Five particles on a line with contact forces, of masses 4, 4, 4, 1 and 4

In the 1D continuum (ħ = 1), five particles with masses 4, 4, 4, 1 and 4 have
H = p₁²/8 + p₂²/8 + p₃²/8 + p₄²/2 + p₅²/8 − 2δ(x₁₂) − 2δ(x₁₃) − 3δ(x₁₄) − 2δ(x₂₃) − 3δ(x₂₄) − 3δ(x₃₄) − 6δ(x₄₅).
E is the bottom of the spectrum at zero total momentum, with no exchange symmetry imposed. Here xᵢⱼ = xᵢ − xⱼ.

Final and intermediate bounds are rounded outwards (lower ones down, upper ones up). Percentage gaps come from the printed bounds.

1. Pairs. If the momentum k is conjugate to a separation x, the lowest level of ak² − gδ(x) is −g²/(4a). A sum of such terms is at least the sum of their minima, and repulsions can be dropped. If each particle splits its kinetic energy equally among its attractive pairs, they get a = 1/12, 1/12, 1/6, 1/12, 1/6, 1/6, 1/4, and E ≥ −(3·4/(1/12) + 3·9/(1/6) + 36/(1/4))/4 = −112.5.

2. Local energy. The kinks of ψ = exp(−0.8(5|x₁₂| + 5|x₁₃| + 3|x₁₄| + 5|x₂₃| + 3|x₂₄| + 3|x₃₄| + 6|x₄₅|)) cancel every δ. With the particles in a given order, ψ decays along each gap at a rate that sums the coefficients across it. Let Q = Σ (change of rate at a particle)²/(its mass). With rates in units of 0.8, Hψ/ψ = −0.32Q. Up to symmetry the orders are
12345: rates 13, 16, 9, 6; Q = 13²/4 + 3²/4 + 7²/4 + 3² + 6²/4 = 299/4
12354: rates 13, 16, 9, 15; Q = 13²/4 + 3²/4 + 7²/4 + 6²/4 + 15² = 1163/4
12435: rates 13, 16, 19, 6; Q = 13²/4 + 3²/4 + 3² + 13²/4 + 6²/4 = 419/4
12453: rates 13, 16, 19, 13; Q = 13²/4 + 3²/4 + 3² + 6²/4 + 13²/4 = 419/4
12534: rates 13, 16, 22, 15; Q = 13²/4 + 3²/4 + 6²/4 + 7²/4 + 15² = 1163/4
12543: rates 13, 16, 22, 13; Q = 13²/4 + 3²/4 + 6²/4 + 9² + 13²/4 = 707/4
14235: rates 13, 22, 19, 6; Q = 13²/4 + 9² + 3²/4 + 13²/4 + 6²/4 = 707/4
14253: rates 13, 22, 19, 13; Q = 13²/4 + 9² + 3²/4 + 6²/4 + 13²/4 = 707/4
15234: rates 13, 19, 22, 15; Q = 13²/4 + 6²/4 + 3²/4 + 7²/4 + 15² = 1163/4
41235: rates 15, 22, 19, 6; Q = 15² + 7²/4 + 3²/4 + 13²/4 + 6²/4 = 1163/4
By Barta's inequality a worst order, 12354, gives E ≥ −0.32·(1163/4) = −93.04.

3. The same ψ as a trial state. An order's weight is its relative multiplicity (1 unless marked) over the product of its rates:
Σ weights = 1/11232 + 1/28080 + 1/23712 + 1/51376 + 1/68640 + 1/59488 + 1/32604 + 1/70642 + 1/81510 + 1/37620 = 11/36504 ≤ 0.00030134,
Σ weights·Q = (299/4)/11232 + (1163/4)/28080 + (419/4)/23712 + (419/4)/51376 + (1163/4)/68640 + (707/4)/59488 + (707/4)/32604 + (707/4)/70642 + (1163/4)/81510 + (1163/4)/37620 ≥ 0.049891,
so E ≤ −0.32·0.049891/0.00030134 ≤ −52.98.

Result: −93.04 ≤ E ≤ −52.98. Relative to the trial state's total binding, 52.98, the gaps are 112% (equal shares) and 75.6% (local energy). Orders equivalent to 12354 hold 11.8% of ψ², and those equivalent to 12345, with the largest weight, hold 29.5%.

The same argument bounds each pair of fragments. Their largest Q add up to one of these values, each shown for one split:
2345 and 1: 8²/4 + 2²/4 + 6²/4 + 12² = 170
1235 and 4: 10²/4 + 10²/4 = 50
1234 and 5: 13²/4 + 3²/4 + 7²/4 + 9² = 551/4
345 and 12: 3²/4 + 6²/4 + 9² + 5²/4 + 5²/4 = 419/4
235 and 14: 5²/4 + 5²/4 + 3²/4 + 3² = 95/4
234 and 15: 8²/4 + 2²/4 + 6² = 53
123 and 45: 10²/4 + 10²/4 + 6² + 6²/4 = 95
So the break-up threshold is at least −0.32·170 = −54.4, which is too low for −52.98 to prove binding.

Second case. Five particles with masses 4, 4, 4, 1 and 4 have
H = p₁²/8 + p₂²/8 + p₃²/8 + p₄²/2 + p₅²/8 − 3δ(x₁₂) − 3δ(x₁₃) − 2δ(x₁₄) − 3δ(x₂₃) − 2δ(x₂₄) − 2δ(x₃₄) − δ(x₄₅).

1. Pairs. If each particle splits its kinetic energy equally among its attractive pairs, they get a = 1/12, 1/12, 1/6, 1/12, 1/6, 1/6, 1/4, and E ≥ −(3·9/(1/12) + 3·4/(1/6) + 1/(1/4))/4 = −100.

2. Local energy. The kinks of ψ = exp(−0.4(15|x₁₂| + 15|x₁₃| + 4|x₁₄| + 15|x₂₃| + 4|x₂₄| + 4|x₃₄| + 2|x₄₅|)) cancel every δ. With rates in units of 0.4, Hψ/ψ = −0.08Q. Up to symmetry the orders are
12345: rates 34, 38, 12, 2; Q = 34²/4 + 4²/4 + 26²/4 + 10² + 2²/4 = 563
12354: rates 34, 38, 12, 14; Q = 34²/4 + 4²/4 + 26²/4 + 2²/4 + 14² = 659
12435: rates 34, 38, 36, 2; Q = 34²/4 + 4²/4 + 2² + 34²/4 + 2²/4 = 587
12453: rates 34, 38, 36, 34; Q = 34²/4 + 4²/4 + 2² + 2²/4 + 34²/4 = 587
12534: rates 34, 38, 40, 14; Q = 34²/4 + 4²/4 + 2²/4 + 26²/4 + 14² = 659
12543: rates 34, 38, 40, 34; Q = 34²/4 + 4²/4 + 2²/4 + 6² + 34²/4 = 619
14235: rates 34, 40, 36, 2; Q = 34²/4 + 6² + 4²/4 + 34²/4 + 2²/4 = 619
14253: rates 34, 40, 36, 34; Q = 34²/4 + 6² + 4²/4 + 2²/4 + 34²/4 = 619
15234: rates 34, 36, 40, 14; Q = 34²/4 + 2²/4 + 4²/4 + 26²/4 + 14² = 659
41235: rates 14, 40, 36, 2; Q = 14² + 26²/4 + 4²/4 + 34²/4 + 2²/4 = 659
By Barta's inequality a worst order, 12354, gives E ≥ −0.08·659 = −52.72.

3. The same ψ as a trial state.
Σ weights = 1/31008 + 1/217056 + 1/93024 + 1/1581408 + 1/723520 + 1/1757120 + 1/97920 + 1/1664640 + 1/685440 + 1/40320 = 23/263568 ≤ 0.000087265,
Σ weights·Q = 563/31008 + 659/217056 + 587/93024 + 587/1581408 + 659/723520 + 619/1757120 + 619/97920 + 619/1664640 + 659/685440 + 659/40320 ≥ 0.053136,
so E ≤ −0.08·0.053136/0.000087265 ≤ −48.71.

Result: −52.72 ≤ E ≤ −48.71. Relative to the trial state's total binding, 48.71, the gaps are 105% (equal shares) and 8.2% (local energy). Orders equivalent to 12354 hold 5.3% of ψ², and those equivalent to 12345, with the largest weight, hold 37.0%.

The same argument bounds each pair of fragments. Their largest Q add up to one of these values, each shown for one split:
2345 and 1: 19²/4 + 11²/4 + 2²/4 + 10² = 443/2
1235 and 4: 30²/4 + 30²/4 = 450
1234 and 5: 34²/4 + 4²/4 + 26²/4 + 12² = 606
345 and 12: 4²/4 + 2²/4 + 6² + 15²/4 + 15²/4 = 307/2
235 and 14: 15²/4 + 15²/4 + 4²/4 + 4² = 265/2
234 and 15: 19²/4 + 11²/4 + 8² = 369/2
123 and 45: 30²/4 + 30²/4 + 2² + 2²/4 = 455
So the break-up threshold is at least −0.08·606 = −48.48, and the cluster is bound by at least 0.23.